# A lower bound that keeps the on-site repulsion, by freezing one spin at a time: H₇⁻ on a square lattice with spacing 1.00 Å

H₇⁻, on the sites (0,0), (0,1), (0,2), (1,1), (1,2), (2,1), (3,1) of a square lattice with spacing 1.00 Å. We keep all 8 electrons, in 7 atom-centred combinations of RHF/cc-pVDZ orbitals. They are 1 = s(H1), 2 = s(H2), 3 = s(H3), 4 = s(H4), 5 = s(H5), 6 = s(H6), 7 = s(H7). Only the Coulomb integrals (pp|qq) are kept, and the mean field of the others is included in h.

H = Σ h_pq E_pq + ½ Σ (pq|rs) (E_pq E_rs − δ_qr E_ps), where E_pq = a†_p↑ a_q↑ + a†_p↓ a_q↓. It is defined by these rounded integrals, in units of 10 millihartree, with h_pq = h_qp and (pq|rs) = (qp|rs) = (rs|pq). Any others are zero.
h11 = −210, h22 = −254, h33 = −224, h44 = −274, h55 = −249, h66 = −239, h77 = −183, h12 = −24, h13 = 6, h14 = −7, h15 = 4, h23 = −28, h24 = −28, h26 = 6, h27 = −2, h34 = 1, h35 = −25, h36 = 4, h37 = −2, h45 = −24, h46 = −29, h47 = 8, h56 = −8, h67 = −27
(11|11) = 71, (11|22) = 44, (11|33) = 24, (11|44) = 35, (11|55) = 22, (11|66) = 23, (11|77) = 16, (22|22) = 88, (22|33) = 44, (22|44) = 45, (22|55) = 33, (22|66) = 25, (22|77) = 17, (33|33) = 73, (33|44) = 33, (33|55) = 42, (33|66) = 22, (33|77) = 16, (44|44) = 84, (44|55) = 44, (44|66) = 46, (44|77) = 24, (55|55) = 80, (55|66) = 36, (55|77) = 22, (66|66) = 84, (66|77) = 42, (77|77) = 64

Proved bounds are rounded outwards, gaps and percentages come from the printed bounds, and a number after “at most” is rounded up. Means, estimates and other approximate numbers below are rounded one at a time, so a list of them can miss its exact total in the last digit, and one that shows as zero may just be small.

The aim is to bound the lowest energy E of 8 electrons from below, by an argument whose matrices have only one row for each orbital. Write n1 = E_11, T12 = E_12 + E_21 and so on, and |A|² = A†A.

## A trial state

For an upper bound use a Gutzwiller state ψ. Start from the determinant with these molecular orbitals, given as unnormalized combinations of orbitals 1 to 7:
two electrons in each of (4, 7, −4, 50, 33, 32, −3), (50, 30, 0, 6, −17, −5, 0), (−5, 22, 50, −6, 23, −13, 3) and (1, 0, 4, −8, −6, 22, 50)
Expand it in occupations of the original orbitals, and multiply each term by g_p for every doubly occupied p, with g = (0.6, 0.9, 0.8, 0.8, 0.75, 0.85, 0.75).
Summing exactly over its 1225 determinants gives, for the occupations and the main hops,
⟨n1⟩ ≈ 1.15, ⟨n2⟩ ≈ 0.94, ⟨n3⟩ ≈ 1.32, ⟨n4⟩ ≈ 1.14, ⟨n5⟩ ≈ 0.97, ⟨n6⟩ ≈ 0.95, ⟨n7⟩ ≈ 1.53, ⟨T12⟩ ≈ 1.52, ⟨T13⟩ ≈ −0.38, ⟨T14⟩ ≈ 0.49, ⟨T23⟩ ≈ 1.09, ⟨T24⟩ ≈ 0.43, ⟨T26⟩ ≈ −0.26, ⟨T35⟩ ≈ 1.12, ⟨T45⟩ ≈ 1.12, ⟨T46⟩ ≈ 1.15, ⟨T47⟩ ≈ −0.70, ⟨T56⟩ ≈ 0.48, ⟨T67⟩ ≈ 1.38
The one-electron part of H has the mean −2066.1539 and the repulsion 921.9134, both rounded up, so E ≤ −1144.24.

## Dropping the fluctuations

Measure the charges from round values near their means, δn = n − (1.2, 0.9, 1.3, 1.1, 1, 1, 1.5), and let W = ½ Σ (pp|qq) δn_p δn_q, summed over all p and q. Then
H − W = −1170.595 + 18 n1 + 24.2 n2 + 27.1 n3 + 27.8 n4 + 19.1 n5 + 31.3 n6 + 26.7 n7 − 24 T12 + 6 T13 − 7 T14 + 4 T15 − 28 T23 − 28 T24 + 6 T26 − 2 T27 + T34 − 25 T35 + 4 T36 − 2 T37 − 24 T45 − 29 T46 + 8 T47 − 8 T56 − 27 T67
Call the matrix of this one-electron operator F. Its eigenvalues, rounded down and checked exactly, are −33.66, −4.85, 1.94, 19.28, 39.59, 64.67 and 87.19. The Coulomb matrix (pp|qq) is positive definite, so dropping W and filling the lowest levels gives Onsager's bound, E ≥ −1170.595 − 2·33.66 − 2·4.85 + 2·1.94 + 2·19.28 = −1205.175.

That is about 60.94 below the upper bound, and ⟨W⟩ in ψ accounts for 55.30 of it, because hopping keeps the charges fluctuating:
⟨δn1²⟩ ≈ 0.36, ⟨δn2²⟩ ≈ 0.42, ⟨δn3²⟩ ≈ 0.40, ⟨δn4²⟩ ≈ 0.43, ⟨δn5²⟩ ≈ 0.41, ⟨δn6²⟩ ≈ 0.44, ⟨δn7²⟩ ≈ 0.32

## How much on-site repulsion can be kept

The next argument can handle on-site terms ½ u_p δn_p², so take as much of them out of W as leaves the rest a sum of squares. Then Σ u_p c_p² can't exceed Σ (pp|qq) c_p c_q for any charges c that add up to zero. The tightest limits from moving one charge between two orbitals, along with the tightest for each orbital, are
u1 + u2 ≤ 71, u2 + u3 ≤ 73, u3 + u5 ≤ 69, u4 + u5 ≤ 76, u4 + u6 ≤ 76, u6 + u7 ≤ 64
W is smallest on a pattern of charges near c = (0, −2, 2, 3, −2, −2, 1), which gives the limit 4 u2 + 4 u3 + 9 u4 + 4 u5 + 4 u6 + u7 ≤ 668.
Each unit of u_p gains about ½ ⟨δn_p²⟩, and the estimates here use unrounded values. Equal values can go up to about 25.4, for an estimated gain of 35.3. By this estimate, it is better to spend where the fluctuation is largest for its coefficient in these limits. Within the limits from every possible c, we maximize a weighted sum of the √(u_p + ū), where ū is the limit for equal values. We try weighting by the fluctuations, and then by how fast each u_p raises the next argument's bound, and keep the u with the higher bound. Tuning numerically gives
u = (38, 23, 23, 24, 30, 27, 23), with an estimated gain of 37.1.
With these values, the rest of W is smallest on a pattern of charges near c = (−1, 2, −2, −1, 2, 0, 0), which gives the limit u1 + 4 u2 + 4 u3 + u4 + 4 u5 ≤ 373.
The δn add up to zero, so eliminate δn7 from W′ = W − ½ Σ u_p δn_p² and complete the square in each of the others in turn. The weights are about 21, 3.8, 8.4, 10, 0.54 and 0.61, all positive, so W′ ≥ 0, and dropping it leaves a Hubbard model.

## Freezing one spin at a time

Let z_p = n_p − 1 and s_pσ = 2 a†_pσ a_pσ − 1, which is ±1. Then ½ u_p z_p² = Δ_p (1 + s_p↑ s_p↓), with Δ = u/4. Following Langer and Mattis, give half of this interaction to each spin. The up electrons then move in a potential ±Δ_p that the down electrons set:
K↑ = Σ M_pq (a†_p↑ a_q↑ − ½ δ_pq), with M_pq = f_pq + δ_pq Δ_p s_p↓,
and likewise for K↓. Off the diagonal, f = F. On it, f_pp = F_pp − u_p z̄_p − μ − v_p, where z̄ = z − δn is roughly the mean of z, and μ is a chemical potential, which is tuned, and usually puts zero between the filled and empty eigenvalues of f, or near a half-filled one. The terms v_p z_p are held back to cancel ones that the squares will produce, so v is adjusted to match those, both before and after the squares are rounded. Take
Δ = (9.5, 5.75, 5.75, 6, 7.5, 6.75, 5.75)
z̄ = (0.2, −0.1, 0.3, 0.1, 0, 0, 0.5)
μ = 26
v = (−2.6, 0.1, −1.7, −0.9, −0.1, 0, −3.3)
Then f has the diagonal (−13, 0.4, −4.1, 0.3, −6.8, 5.3, −7.5). The constant gains tr F + Σ Δ + ½ Σ u z̄² + μ Σ z, and becomes −1170.595 + 174.2 + 47 + 4.905 + 26 = −918.49. So
H ≥ K↑ + K↓ − 918.49 − 2.6 z1 + 0.1 z2 − 1.7 z3 − 0.9 z4 − 0.1 z5 − 3.3 z7

For two vectors χ and φ, let C = Σ χ_p a_p↑ and B = Σ (Mφ)_p a_p↑. The s_p↓ commute with every a_q↑, so B†B + BB† is just |Mφ|², and the terms with six fermion operators cancel between these two squares:
|wC + B|² + |wC† − B†|² = w² |χ|² + |Mφ|² + w ([C†, B] + [B†, C])
If the χ and φ run over dual bases, the commutators add up to 4K↑. Since s² = 1, |Mφ|² = φ·Qφ + 2 Σ Δ_p φ_p (fφ)_p s_p↓, where Q = f² + Δ². So, dividing by 4w and adding the two spins,
K↑ + K↓ ≥ −Σ (w |χ|² + φ·Qφ/w)/2 − Σ r_p z_p, with r_p = Δ_p Σ φ_p (fφ)_p/w,
where the unlabelled sums run over the basis, and each member has its own w > 0. Call the first sum the cost. The lower triangle of Q, rounded, is
1: 936
2: 330, 2217
3: 462, −40, 1516
4: 671, −70, 1206, 2351
5: −61, 1228, 241, 335, 1383
6: 51, 788, 62, −350, 608, 1760
7: −20, −316, −21, 779, 74, −193, 890

## Choosing the basis

The simplest choice makes χ = φ each orbital in turn, with w = √Q_pp. The cost is then about 30.6 + 47.1 + 38.9 + 48.5 + 37.2 + 41.9 + 29.8 = 274.0, which would give about −1192.5 if the terms in z still cancelled. That wastes the off-diagonal part of Q. Replacing the basis vector φ⁽ᵏ⁾ by φ⁽ᵏ⁾ − x φ⁽ʲ⁾, and χ⁽ʲ⁾ by χ⁽ʲ⁾ + x χ⁽ᵏ⁾, keeps the bases dual. To second order it is best at x = Q_jk/(w_j (w_j + w_k)), where it gains Q_jk²/(2 w_j w_k (w_j + w_k)). These are the pairs with a Q_jk that is not rounded to zero, or the twelve largest if there are more, worked out from the unrounded Q.

| j, k | x | estimated gain |
| --- | --- | --- |
| 1, 2 | 0.14 | 0.49 |
| 1, 3 | 0.22 | 1.29 |
| 1, 4 | 0.28 | 1.92 |
| 2, 5 | 0.31 | 5.11 |
| 2, 6 | 0.19 | 1.77 |
| 2, 7 | −0.09 | 0.46 |
| 3, 4 | 0.35 | 4.41 |
| 3, 5 | 0.08 | 0.26 |
| 4, 5 | 0.08 | 0.36 |
| 4, 6 | −0.08 | 0.33 |
| 4, 7 | 0.21 | 2.68 |
| 5, 6 | 0.21 | 1.50 |

No basis can bring the cost below the trace of √Q, which is about 248.0. That is reached when Σ w χχᵀ = √Q, so take the χ from completing squares in √Q, which to first order gives the x above. We choose the basis before the last adjustment of v, and so with a Q slightly different from the one shown. The dual vectors φ form a triangular matrix. Round it to one decimal, move entries below its diagonal by 0.1 where that lowers the cost, and drop those that gain almost nothing. The χ are then the exact duals of the φ, and are shown rounded. Each w is near √(φ·Qφ/|χ|²), and each cost (w |χ|² + φ·Qφ/w)/2 is rounded up.

| φ | χ | φ·Qφ | w | cost |
| --- | --- | --- | --- | --- |
| (1, 0, 0, 0, 0, 0, 0) | (1, 0.2, 0.18, 0.272, −0.075, 0.069, −0.073) | 936 | 28 | 32.99 |
| (−0.2, 1, 0, 0, 0, 0, 0) | (0, 1, −0.1, −0.04, 0.386, 0.175, −0.047) | 2123 | 42 | 50.34 |
| (−0.2, 0.1, 1, 0, 0, 0, 0) | (0, 0, 1, 0.4, 0.14, 0.048, −0.126) | 1369 | 34 | 40.5 |
| (−0.2, 0, −0.4, 1, 0, 0, 0) | (0, 0, 0, 1, 0.1, −0.18, 0.41) | 1471.7 | 35 | 42.21 |
| (0.2, −0.4, −0.1, −0.1, 1, 0, 0) | (0, 0, 0, 0, 1, 0.2, 0.1) | 609.5 | 24 | 25.3 |
| (−0.1, −0.1, −0.1, 0.2, −0.2, 1, 0) | (0, 0, 0, 0, 0, 1, 0) | 1364 | 37 | 36.94 |
| (0.1, 0.1, 0.3, −0.4, −0.1, 0, 1) | (0, 0, 0, 0, 0, 0, 1) | 414 | 20 | 20.35 |

They give r ≈ (−2.541, 0.128, −1.641, −0.941, −0.084, 0.018, −3.306). Since |z_p| ≤ 1, what is left of Σ (v_p − r_p) z_p is at least −0.23. Hence
E ≥ −918.49 − 32.99 − 50.34 − 40.5 − 42.21 − 25.3 − 36.94 − 20.35 − 0.23 = −1167.35
which closes 62% of the gap between Onsager's bound and the upper bound.

## Where the slack is

The lower bound is at most 23.11 below the upper bound. Evaluating each nonnegative part in ψ shows where that slack lies.

| part | slack |
| --- | --- |
| W′, the repulsion that was dropped | 18.17 |
| the squares of the first row | 0.47 |
| the squares of the second row | 0.90 |
| the squares of the third row | 0.75 |
| the squares of the fourth row | 0.65 |
| the squares of the fifth row | 0.60 |
| the squares of the sixth row | 0.43 |
| the squares of the seventh row | 0.91 |
| rounding, and the leftover terms in z | 0.24 |
| rounding of the total and of the rows above | −0.01 |

## Result

So −1167.35 ≤ E ≤ −1144.24 is proved for this Hamiltonian. The window is 23.11 wide (about 231 millihartree). Diagonalizing in floating point gives E ≈ −1145.48, which isn't part of the proof.

# The same method for H₇⁻ on a square lattice with spacing 1.25 Å

H₇⁻, on the sites (0,0), (0,1), (0,2), (1,1), (1,2), (2,1), (3,1) of a square lattice with spacing 1.25 Å. We keep all 8 electrons, in 7 atom-centred combinations of RHF/cc-pVDZ orbitals. They are 1 = s(H1), 2 = s(H2), 3 = s(H3), 4 = s(H4), 5 = s(H5), 6 = s(H6), 7 = s(H7). Only the Coulomb integrals (pp|qq) are kept, and the mean field of the others is included in h.

H = Σ h_pq E_pq + ½ Σ (pq|rs) (E_pq E_rs − δ_qr E_ps), where E_pq = a†_p↑ a_q↑ + a†_p↓ a_q↓. It is defined by these rounded integrals, in units of 10 millihartree, with h_pq = h_qp and (pq|rs) = (qp|rs) = (rs|pq). Any others are zero.
h11 = −186, h22 = −225, h33 = −202, h44 = −241, h55 = −219, h66 = −211, h77 = −164, h12 = −17, h13 = 4, h14 = −5, h15 = 2, h23 = −19, h24 = −18, h26 = 4, h27 = −1, h34 = 1, h35 = −17, h36 = 2, h37 = −1, h45 = −17, h46 = −19, h47 = 5, h56 = −5, h57 = 1, h67 = −18
(11|11) = 67, (11|22) = 38, (11|33) = 20, (11|44) = 29, (11|55) = 18, (11|66) = 19, (11|77) = 13, (22|22) = 79, (22|33) = 38, (22|44) = 38, (22|55) = 28, (22|66) = 21, (22|77) = 14, (33|33) = 68, (33|44) = 27, (33|55) = 37, (33|66) = 18, (33|77) = 13, (44|44) = 76, (44|55) = 38, (44|66) = 39, (44|77) = 21, (55|55) = 74, (55|66) = 29, (55|77) = 19, (66|66) = 76, (66|77) = 37, (77|77) = 62

The aim is to bound the lowest energy E of 8 electrons from below, by an argument whose matrices have only one row for each orbital.

## A trial state

For an upper bound use a Gutzwiller state ψ. Start from the determinant with these molecular orbitals, given as unnormalized combinations of orbitals 1 to 7:
two electrons in each of (4, 6, −4, 50, 35, 30, −3), (50, 27, 0, 5, −14, −4, 0), (−5, 20, 50, −6, 21, −10, 3) and (0, 0, 4, −6, −7, 23, 50)
Expand it in occupations of the original orbitals, and multiply each term by g_p for every doubly occupied p, with g = (0.5, 0.85, 0.7, 0.75, 0.65, 0.8, 0.65).
Summing exactly over its 1225 determinants gives, for the occupations and the main hops,
⟨n1⟩ ≈ 1.18, ⟨n2⟩ ≈ 0.94, ⟨n3⟩ ≈ 1.37, ⟨n4⟩ ≈ 1.15, ⟨n5⟩ ≈ 0.96, ⟨n6⟩ ≈ 0.95, ⟨n7⟩ ≈ 1.46, ⟨T12⟩ ≈ 1.50, ⟨T14⟩ ≈ 0.47, ⟨T23⟩ ≈ 1.07, ⟨T24⟩ ≈ 0.35, ⟨T35⟩ ≈ 1.05, ⟨T45⟩ ≈ 1.18, ⟨T46⟩ ≈ 1.09, ⟨T47⟩ ≈ −0.63, ⟨T56⟩ ≈ 0.42, ⟨T67⟩ ≈ 1.45
The one-electron part of H has the mean −1784.319 and the repulsion 790.138, both rounded up, so E ≤ −994.18.

## Dropping the fluctuations

Measure the charges from round values near their means, δn = n − (1.2, 0.9, 1.4, 1.1, 1, 0.9, 1.5), and let W = ½ Σ (pp|qq) δn_p δn_q, summed over all p and q. Then
H − W = −1018.405 + 9.6 n1 + 15.1 n2 + 19.8 n3 + 16 n4 + 13 n5 + 13.7 n6 + 19.8 n7 − 17 T12 + 4 T13 − 5 T14 + 2 T15 − 19 T23 − 18 T24 + 4 T26 − T27 + T34 − 17 T35 + 2 T36 − T37 − 17 T45 − 19 T46 + 5 T47 − 5 T56 + T57 − 18 T67
Its eigenvalues, rounded down and checked exactly, are −24.42, −6.38, 0.31, 13.32, 25.92, 41.45 and 56.77. The Coulomb matrix (pp|qq) is positive definite, so dropping W and filling the lowest levels gives Onsager's bound, E ≥ −1018.405 − 2·24.42 − 2·6.38 + 2·0.31 + 2·13.32 = −1052.745.

That is about 58.57 below the upper bound, and ⟨W⟩ in ψ accounts for 50.07 of it, because hopping keeps the charges fluctuating:
⟨δn1²⟩ ≈ 0.32, ⟨δn2²⟩ ≈ 0.39, ⟨δn3²⟩ ≈ 0.36, ⟨δn4²⟩ ≈ 0.40, ⟨δn5²⟩ ≈ 0.37, ⟨δn6²⟩ ≈ 0.41, ⟨δn7²⟩ ≈ 0.32

## How much on-site repulsion can be kept

The next argument can handle on-site terms ½ u_p δn_p², so take as much of them out of W as leaves the rest a sum of squares. Then Σ u_p c_p² can't exceed Σ (pp|qq) c_p c_q for any charges c that add up to zero. The tightest limits from moving one charge between two orbitals, along with the tightest for each orbital, are
u1 + u2 ≤ 70, u2 + u3 ≤ 71, u3 + u5 ≤ 68, u4 + u5 ≤ 74, u4 + u6 ≤ 74, u6 + u7 ≤ 64
W is smallest on a pattern of charges near c = (1, −3, 3, 3, −3, −2, 1), which gives the limit u1 + 9 u2 + 9 u3 + 9 u4 + 9 u5 + 4 u6 + u7 ≤ 1060.
Equal values can go up to about 25.0, for an estimated gain of 32.1. Tuning numerically gives
u = (40, 21, 26, 22, 27, 28, 26), with an estimated gain of 34.5.
With these values, the rest of W is smallest on a pattern of charges near c = (−2, 3, −3, −2, 3, 1, 0), which gives the limit 4 u1 + 9 u2 + 9 u3 + 4 u4 + 9 u5 + u6 ≤ 963.
The δn add up to zero, so eliminate δn7 from W′ = W − ½ Σ u_p δn_p² and complete the square in each of the others in turn. The weights are about 19, 3.1, 7.6, 10, 0.93 and 0.67, all positive, so W′ ≥ 0, and dropping it leaves a Hubbard model.

## Freezing one spin at a time

Take
Δ = (10, 5.25, 6.5, 5.5, 6.75, 7, 6.5)
z̄ = (0.2, −0.1, 0.4, 0.1, 0, −0.1, 0.5)
μ = 17
v = (−3.3, 0.4, −1.9, −0.6, 0.1, 0.4, −2.8)
Then f has the diagonal (−12.1, −0.2, −5.7, −2.6, −4.1, −0.9, −7.4). The constant gains tr F + Σ Δ + ½ Σ u z̄² + μ Σ z, and becomes −1018.405 + 107 + 47.5 + 6.485 + 17 = −840.42. So
H ≥ K↑ + K↓ − 840.42 − 3.3 z1 + 0.4 z2 − 1.9 z3 − 0.6 z4 + 0.1 z5 + 0.4 z6 − 2.8 z7

The lower triangle of Q, rounded, is
1: 580
2: 223, 1019
3: 213, 35, 747
4: 350, 35, 560, 1062
5: −15, 574, 147, 187, 670
6: 25, 318, −5, −9, 296, 780
7: −10, −135, −16, 292, 11, 43, 449

## Choosing the basis

The simplest choice makes χ = φ each orbital in turn, with w = √Q_pp. The cost is then about 24.1 + 31.9 + 27.3 + 32.6 + 25.9 + 27.9 + 21.2 = 190.9, which would give about −1031.3 if the terms in z still cancelled. That wastes the off-diagonal part of Q. These are the pairs with a Q_jk that is not rounded to zero, or the twelve largest if there are more, worked out from the unrounded Q.

| j, k | x | estimated gain |
| --- | --- | --- |
| 1, 2 | 0.17 | 0.58 |
| 1, 3 | 0.17 | 0.67 |
| 1, 4 | 0.26 | 1.37 |
| 2, 5 | 0.31 | 3.45 |
| 2, 6 | 0.17 | 0.95 |
| 2, 7 | −0.08 | 0.26 |
| 3, 4 | 0.34 | 2.94 |
| 3, 5 | 0.10 | 0.29 |
| 4, 5 | 0.10 | 0.35 |
| 4, 7 | 0.17 | 1.15 |
| 5, 6 | 0.21 | 1.13 |
| 6, 7 | 0.03 | 0.03 |

No basis can bring the cost below the trace of √Q, which is about 175.4. That is reached when Σ w χχᵀ = √Q, so take the χ from completing squares in √Q, which to first order gives the x above.

| φ | χ | φ·Qφ | w | cost |
| --- | --- | --- | --- | --- |
| (1, 0, 0, 0, 0, 0, 0) | (1, 0.2, 0.1, 0.24, −0.086, 0.003, −0.068) | 580.4 | 23 | 25.5 |
| (−0.2, 1, 0, 0, 0, 0, 0) | (0, 1, 0, 0, 0.4, 0.18, −0.08) | 952.6 | 28 | 33.8 |
| (−0.1, 0, 1, 0, 0, 0, 0) | (0, 0, 1, 0.4, 0.14, 0.028, −0.077) | 710 | 24 | 29.03 |
| (−0.2, 0, −0.4, 1, 0, 0, 0) | (0, 0, 0, 1, 0.1, 0.02, 0.302) | 651 | 24 | 26.79 |
| (0.2, −0.4, −0.1, −0.1, 1, 0, 0) | (0, 0, 0, 0, 1, 0.2, 0.02) | 301.2 | 17 | 17.71 |
| (0, −0.1, 0, 0, −0.2, 1, 0) | (0, 0, 0, 0, 0, 1, 0.1) | 658 | 26 | 25.79 |
| (0.1, 0.1, 0.2, −0.3, 0, −0.1, 1) | (0, 0, 0, 0, 0, 0, 1) | 296 | 17 | 17.21 |

They give r ≈ (−3.362, 0.425, −1.926, −0.656, 0.098, 0.389, −2.829). Since |z_p| ≤ 1, what is left of Σ (v_p − r_p) z_p is at least −0.22. Hence
E ≥ −840.42 − 25.5 − 33.8 − 29.03 − 26.79 − 17.71 − 25.79 − 17.21 − 0.22 = −1016.47
which closes 62% of the gap between Onsager's bound and the upper bound.

## Where the slack is

The lower bound is at most 22.29 below the upper bound.

| part | slack |
| --- | --- |
| W′, the repulsion that was dropped | 15.58 |
| the squares of the first row | 0.86 |
| the squares of the second row | 0.95 |
| the squares of the third row | 1.21 |
| the squares of the fourth row | 1.13 |
| the squares of the fifth row | 0.61 |
| the squares of the sixth row | 0.56 |
| the squares of the seventh row | 1.09 |
| rounding, and the leftover terms in z | 0.30 |

## Result

So −1016.47 ≤ E ≤ −994.18 is proved for this Hamiltonian. The window is 22.29 wide (about 223 millihartree). Diagonalizing in floating point gives E ≈ −995.51, which isn't part of the proof.

# The same method for H₇⁻ on a square lattice with spacing 2.25 Å

H₇⁻, on the sites (0,0), (0,1), (0,2), (1,1), (1,2), (2,1), (3,1) of a square lattice with spacing 2.25 Å. We keep all 8 electrons, in 7 atom-centred combinations of RHF/cc-pVDZ orbitals. They are 1 = s(H1), 2 = s(H2), 3 = s(H3), 4 = s(H4), 5 = s(H5), 6 = s(H6), 7 = s(H7). Only the Coulomb integrals (pp|qq) are kept, and the mean field of the others is included in h.

H = Σ h_pq E_pq + ½ Σ (pq|rs) (E_pq E_rs − δ_qr E_ps), where E_pq = a†_p↑ a_q↑ + a†_p↓ a_q↓. It is defined by these rounded integrals, in units of 10 millihartree, with h_pq = h_qp and (pq|rs) = (qp|rs) = (rs|pq). Any others are zero.
h11 = −132, h22 = −157, h33 = −144, h44 = −166, h55 = −153, h66 = −147, h77 = −120, h12 = −5, h13 = 1, h14 = −1, h15 = 1, h23 = −5, h24 = −4, h26 = 1, h35 = −5, h36 = 1, h37 = −1, h45 = −5, h46 = −5, h47 = 1, h56 = −1, h57 = 1, h67 = −5
(11|11) = 59, (11|22) = 24, (11|33) = 12, (11|44) = 17, (11|55) = 11, (11|66) = 11, (11|77) = 8, (22|22) = 63, (22|33) = 23, (22|44) = 23, (22|55) = 17, (22|66) = 12, (22|77) = 8, (33|33) = 58, (33|44) = 17, (33|55) = 23, (33|66) = 11, (33|77) = 8, (44|44) = 60, (44|55) = 24, (44|66) = 24, (44|77) = 12, (55|55) = 62, (55|66) = 17, (55|77) = 11, (66|66) = 62, (66|77) = 24, (77|77) = 57

The aim is to bound the lowest energy E of 8 electrons from below, by an argument whose matrices have only one row for each orbital.

## A trial state

For an upper bound use a Gutzwiller state ψ. Start from the determinant with these molecular orbitals, given as unnormalized combinations of orbitals 1 to 7:
two electrons in each of (3, 3, −7, 50, 35, 23, −4), (50, 24, 2, 4, −10, −1, −1), (−6, 17, 50, −6, 23, −9, 4) and (0, 0, 3, −2, −8, 25, 50)
Expand it in occupations of the original orbitals, and multiply each term by g_p for every doubly occupied p, with g = (0.2, 0.4, 0.3, 0.35, 0.3, 0.4, 0.25).
Summing exactly over its 1225 determinants gives, for the occupations and the main hops,
⟨n1⟩ ≈ 1.12, ⟨n2⟩ ≈ 1.02, ⟨n3⟩ ≈ 1.30, ⟨n4⟩ ≈ 1.21, ⟨n5⟩ ≈ 1.09, ⟨n6⟩ ≈ 1.06, ⟨n7⟩ ≈ 1.20, ⟨T12⟩ ≈ 1.01, ⟨T23⟩ ≈ 0.75, ⟨T35⟩ ≈ 0.80, ⟨T45⟩ ≈ 0.94, ⟨T46⟩ ≈ 0.74, ⟨T67⟩ ≈ 1.12
The one-electron part of H has the mean −1192.978 and the repulsion 501.026, both rounded up, so E ≤ −691.95.

## Dropping the fluctuations

Measure the charges from round values near their means, δn = n − (1.1, 1, 1.3, 1.2, 1.1, 1.1, 1.2), and let W = ½ Σ (pp|qq) δn_p δn_q, summed over all p and q. Then
H − W = −712.675 − 2.8 n1 − 0.1 n2 + 6 n3 + 7 n4 + 3.9 n5 + 4.9 n6 − 5 T12 + T13 − T14 + T15 − 5 T23 − 4 T24 + T26 − 5 T35 + T36 − T37 − 5 T45 − 5 T46 + T47 − T56 + T57 − 5 T67
Its eigenvalues, rounded down and checked exactly, are −8.16, −3.9, −2.93, 1.78, 5.54, 11.59 and 14.95. The Coulomb matrix (pp|qq) is positive definite, so dropping W and filling the lowest levels gives Onsager's bound, E ≥ −712.675 − 2·8.16 − 2·3.9 − 2·2.93 + 2·1.78 = −739.095.

That is about 47.15 below the upper bound, and ⟨W⟩ in ψ accounts for 28.49 of it, because hopping keeps the charges fluctuating:
⟨δn1²⟩ ≈ 0.14, ⟨δn2²⟩ ≈ 0.17, ⟨δn3²⟩ ≈ 0.25, ⟨δn4²⟩ ≈ 0.24, ⟨δn5²⟩ ≈ 0.19, ⟨δn6²⟩ ≈ 0.20, ⟨δn7²⟩ ≈ 0.19

## How much on-site repulsion can be kept

The next argument can handle on-site terms ½ u_p δn_p², so take as much of them out of W as leaves the rest a sum of squares. Then Σ u_p c_p² can't exceed Σ (pp|qq) c_p c_q for any charges c that add up to zero. The tightest limits from moving one charge between two orbitals, along with the tightest for each orbital, are
u1 + u2 ≤ 74, u2 + u3 ≤ 75, u3 + u5 ≤ 74, u4 + u5 ≤ 74, u4 + u6 ≤ 74, u6 + u7 ≤ 71
W is smallest on a pattern of charges near c = (0, −2, 2, 3, −2, −2, 1), which gives the limit 4 u2 + 4 u3 + 9 u4 + 4 u5 + 4 u6 + u7 ≤ 773.
Equal values can go up to about 29.5, for an estimated gain of 20.5. Tuning numerically gives
u = (41, 27, 31, 27, 31, 30, 33), with an estimated gain of 21.5.
With these values, the rest of W is smallest on a pattern of charges near c = (0, 2, −2, −3, 2, 3, −2), which gives the limit 4 u2 + 4 u3 + 9 u4 + 4 u5 + 9 u6 + 4 u7 ≤ 1018.
The δn add up to zero, so eliminate δn7 from W′ = W − ½ Σ u_p δn_p² and complete the square in each of the others in turn. The weights are about 13, 2.3, 5.4, 7.4, 1.7 and 0.59, all positive, so W′ ≥ 0, and dropping it leaves a Hubbard model.

## Freezing one spin at a time

Take
Δ = (10.25, 6.75, 7.75, 6.75, 7.75, 7.5, 8.25)
z̄ = (0.1, 0, 0.3, 0.2, 0.1, 0.1, 0.2)
μ = 3
v = (−4, −0.9, −2.3, −0.4, −0.4, −0.2, −3.9)
Then f has the diagonal (−5.9, −2.2, −4, −1, −1.8, −0.9, −5.7). The constant gains tr F + Σ Δ + ½ Σ u z̄² + μ Σ z, and becomes −712.675 + 18.9 + 55 + 3.105 + 3 = −632.67. So
H ≥ K↑ + K↓ − 632.67 − 4 z1 − 0.9 z2 − 2.3 z3 − 0.4 z4 − 0.4 z5 − 0.2 z6 − 3.9 z7

The lower triangle of Q, rounded, is
1: 168
2: 40, 117
3: 10, 27, 129
4: 22, 13, 38, 115
5: −8, 39, 28, 19, 116
6: 0, 12, 0, 6, 18, 110
7: −1, −4, 0, 13, −3, 26, 129

## Choosing the basis

The simplest choice makes χ = φ each orbital in turn, with w = √Q_pp. The cost is then about 13.0 + 10.8 + 11.4 + 10.7 + 10.8 + 10.5 + 11.3 = 78.5, which would give about −711.2 if the terms in z still cancelled. That wastes the off-diagonal part of Q. These are the pairs with a Q_jk that is not rounded to zero, or the twelve largest if there are more, worked out from the unrounded Q.

| j, k | x | estimated gain |
| --- | --- | --- |
| 1, 2 | 0.13 | 0.23 |
| 1, 4 | 0.07 | 0.07 |
| 2, 3 | 0.11 | 0.13 |
| 2, 4 | 0.05 | 0.03 |
| 2, 5 | 0.17 | 0.30 |
| 2, 6 | 0.05 | 0.03 |
| 3, 4 | 0.15 | 0.27 |
| 3, 5 | 0.11 | 0.14 |
| 4, 5 | 0.08 | 0.07 |
| 4, 7 | 0.06 | 0.03 |
| 5, 6 | 0.08 | 0.07 |
| 6, 7 | 0.11 | 0.13 |

No basis can bring the cost below the trace of √Q, which is about 77.0. That is reached when Σ w χχᵀ = √Q, so take the χ from completing squares in √Q, which to first order gives the x above.

| φ | χ | φ·Qφ | w | cost |
| --- | --- | --- | --- | --- |
| (1, 0, 0, 0, 0, 0, 0) | (1, 0.1, 0.01, 0.1, −0.07, −0.01, 0) | 167.87 | 13 | 13.12 |
| (−0.1, 1, 0, 0, 0, 0, 0) | (0, 1, 0.1, 0.01, 0.21, 0.02, 0) | 111.2 | 10 | 10.84 |
| (0, −0.1, 1, 0, 0, 0, 0) | (0, 0, 1, 0.1, 0.11, 0.01, 0) | 124.8 | 11 | 11.3 |
| (−0.1, 0, −0.1, 1, 0, 0, 0) | (0, 0, 0, 1, 0.1, 0.01, 0) | 105.75 | 10 | 10.34 |
| (0.1, −0.2, −0.1, −0.1, 1, 0, 0) | (0, 0, 0, 0, 1, 0.1, 0.01) | 98.7 | 9.9 | 9.99 |
| (0, 0, 0, 0, −0.1, 1, 0) | (0, 0, 0, 0, 0, 1, 0.1) | 107.7 | 10 | 10.44 |
| (0, 0, 0, 0, 0, −0.1, 1) | (0, 0, 0, 0, 0, 0, 1) | 124.5 | 11 | 11.16 |

They give r ≈ (−4.002, −0.969, −2.215, −0.321, −0.484, −0.265, −3.900). Since |z_p| ≤ 1, what is left of Σ (v_p − r_p) z_p is at least −0.39. Hence
E ≥ −632.67 − 13.12 − 10.84 − 11.3 − 10.34 − 9.99 − 10.44 − 11.16 − 0.39 = −710.25
which closes 61% of the gap between Onsager's bound and the upper bound.

## Where the slack is

The lower bound is at most 18.30 below the upper bound.

| part | slack |
| --- | --- |
| W′, the repulsion that was dropped | 6.98 |
| the squares of the first row | 1.62 |
| the squares of the second row | 1.20 |
| the squares of the third row | 2.14 |
| the squares of the fourth row | 2.58 |
| the squares of the fifth row | 0.98 |
| the squares of the sixth row | 0.96 |
| the squares of the seventh row | 1.45 |
| rounding, and the leftover terms in z | 0.39 |

## Result

So −710.25 ≤ E ≤ −691.95 is proved for this Hamiltonian. The window is 18.30 wide (about 183 millihartree). Diagonalizing in floating point gives E ≈ −692.91, which isn't part of the proof.